Bounds on BeHeH⁵⁺ (line, R = 2 bohr) carried over from other molecules

Two electrons move in the continuum around fixed nuclei: Be, He and H lie on a line in that order, with spacing R, where R = 2. In atomic units Ĥ = h₁ + h₂ + 1/r₁₂, with h = −∇²/2 − 4/r_Be − 2/r_He − 1/r_H. Energies omit the nuclear repulsion, 2/2 + 8/2 + 4/4 = 6. The point group is C∞v, of whose rotations about the z axis only multiples of 45° are used to sort the states. How well do certified results for other charges and sizes bound the energy E of its lowest singlet and triplet, with no new integral?

Bounds are rounded outwards (lower ones down, upper ones up), with L/κ and its weighted sum rounded down. Percentages come from the printed numbers.

Let another molecule have the certified lower bound L, and fit on some of these centres when enlarged κ times. Scaling gives κT − ΣZ/r + 1/r₁₂ ≥ L/κ with its charges Z, where T is the kinetic energy. From a library of solved molecules of comparable charge and size, a linear program picks some, with weights w that use no more repulsion than Ĥ has (Σw ≤ 1), and leave a share t = 1 − Σwκ ≥ 0 of T. If charges totalling z are still missing, they and tT are bounded like a hydrogenic atom, which costs z²/t for singlets and 5z²/(8t) for triplets. Then E is at least Σ wL/κ less that cost. Each row names a molecule, its charges and the centres that it is put on, and κ is the first two centres' distance here over that in the molecule (rounded up if irrational).

singlets of diatomics | L | κ | Z at Be | Z at He | Z at H | L/κ | w
BeLi⁵⁺ (4, 3) on Be, He | −16.063 | 2/2.5 = 0.8 | 4 | 3 | 0 | −20.079 | 2/3
Be₂⁶⁺ (4, 4) on Be, H | −18.805 | 4/2.5 = 1.6 | 4 | 0 | 4 | −11.754 | 0.125
BLi⁶⁺ (5, 3) on Be, H | −24.434 | 4/2.5 = 1.6 | 5 | 0 | 3 | −15.272 | 1/6
weighted sum |  | 1 | 4 | 2 | 1 | −17.4006 | 23/24

No charge is missing, so E ≥ −17.4006.

singlets of up to three centres | L | κ | Z at Be | Z at He | Z at H | L/κ | w
BLiH⁷⁺ (5, 1, 3) on Be, He, H | −25.371 | 2/1.5 = 4/3 | 5 | 1 | 3 | −19.029 | 1/3
LiHe³⁺ (3, 2) on Be, He | −8.620 | 2/3 = 2/3 | 3 | 2 | 0 | −12.930 | 1/3
BeLi⁵⁺ (4, 3) on Be, He | −16.677 | 2/2 = 1 | 4 | 3 | 0 | −16.677 | 1/3
weighted sum |  | 1 | 4 | 2 | 1 | −16.2120 | 1

No charge is missing, so E ≥ −16.2120. From above, the library's best singlet trial function for this shape, that of BeH₂⁴⁺ (4, 1, 1) on Be, He, H, with κ = 1, has T ≤ 13.647, 1/r₁₂ ≤ 2.190 and Σ1/r ≥ 7.372 at Be, 1.004 at He and 0.501 at H, so E ≤ 13.647 + (2.190 − 4·7.372 − 2·1.004 − 0.501) ≤ −16.160.

triplets of diatomics | L | κ | Z at Be | Z at He | Z at H | L/κ | w
BeLi⁵⁺ (4, 3) on Be, He | −14.909 | 2/2.5 = 0.8 | 4 | 3 | 0 | −18.637 | 2/3
Be₂⁶⁺ (4, 4) on Be, H | −18.805 | 4/2.5 = 1.6 | 4 | 0 | 4 | −11.754 | 0.125
BLi⁶⁺ (5, 3) on Be, H | −19.815 | 4/2.5 = 1.6 | 5 | 0 | 3 | −12.385 | 1/6
weighted sum |  | 1 | 4 | 2 | 1 | −15.9581 | 23/24

No charge is missing, so E ≥ −15.9581.

triplets of up to three centres | L | κ | Z at Be | Z at He | Z at H | L/κ | w
BHe₂⁷⁺ (5, 2, 2) on Be, He, H | −20.506 | 2/1.5 = 4/3 | 5 | 2 | 2 | −15.380 | 0.5
LiHe³⁺ (3, 2) on Be, He | −7.841 | 2/3 = 2/3 | 3 | 2 | 0 | −11.762 | 0.5
weighted sum |  | 1 | 4 | 2 | 1 | −13.5710 | 1

No charge is missing, so E ≥ −13.5710. From above, the library's best triplet trial function for this shape, that of BLiH⁷⁺ (5, 3, 1) on Be, He, H, with κ = 4/3, has T ≤ 17.092, 1/r₁₂ ≤ 0.704 and Σ1/r ≥ 5.715 at Be, 3.647 at He and 0.976 at H, so E ≤ 17.092/(4/3)² + (0.704 − 4·5.715 − 2·3.647 − 0.976)/(4/3) ≤ −13.205.

Solving this system directly shows the losses. In brackets is each bound's distance from the direct upper bound, relative to the ionization energy (the ion's ground energy, from a separate trial function, less this level's upper bound: −9.253 + 16.165 = 6.912 for ¹Σ⁺, −9.253 + 13.270 = 4.017 for ³Σ⁺):

spin | direct enclosure | direct, without electron repulsion | carried lower bounds | carried upper bound
singlet | [−16.1653526, −16.1653336] | −18.512 (34%) | −17.4006 (18%), −16.2120 (0.68%) | −16.160 (0.077%)
triplet | [−13.2703558, −13.2702822] | −13.830 (14%) | −15.9581 (67%), −13.5710 (7.5%) | −13.205 (1.6%)

The carried bounds alone put the triplet at least 2.5890 above the singlet.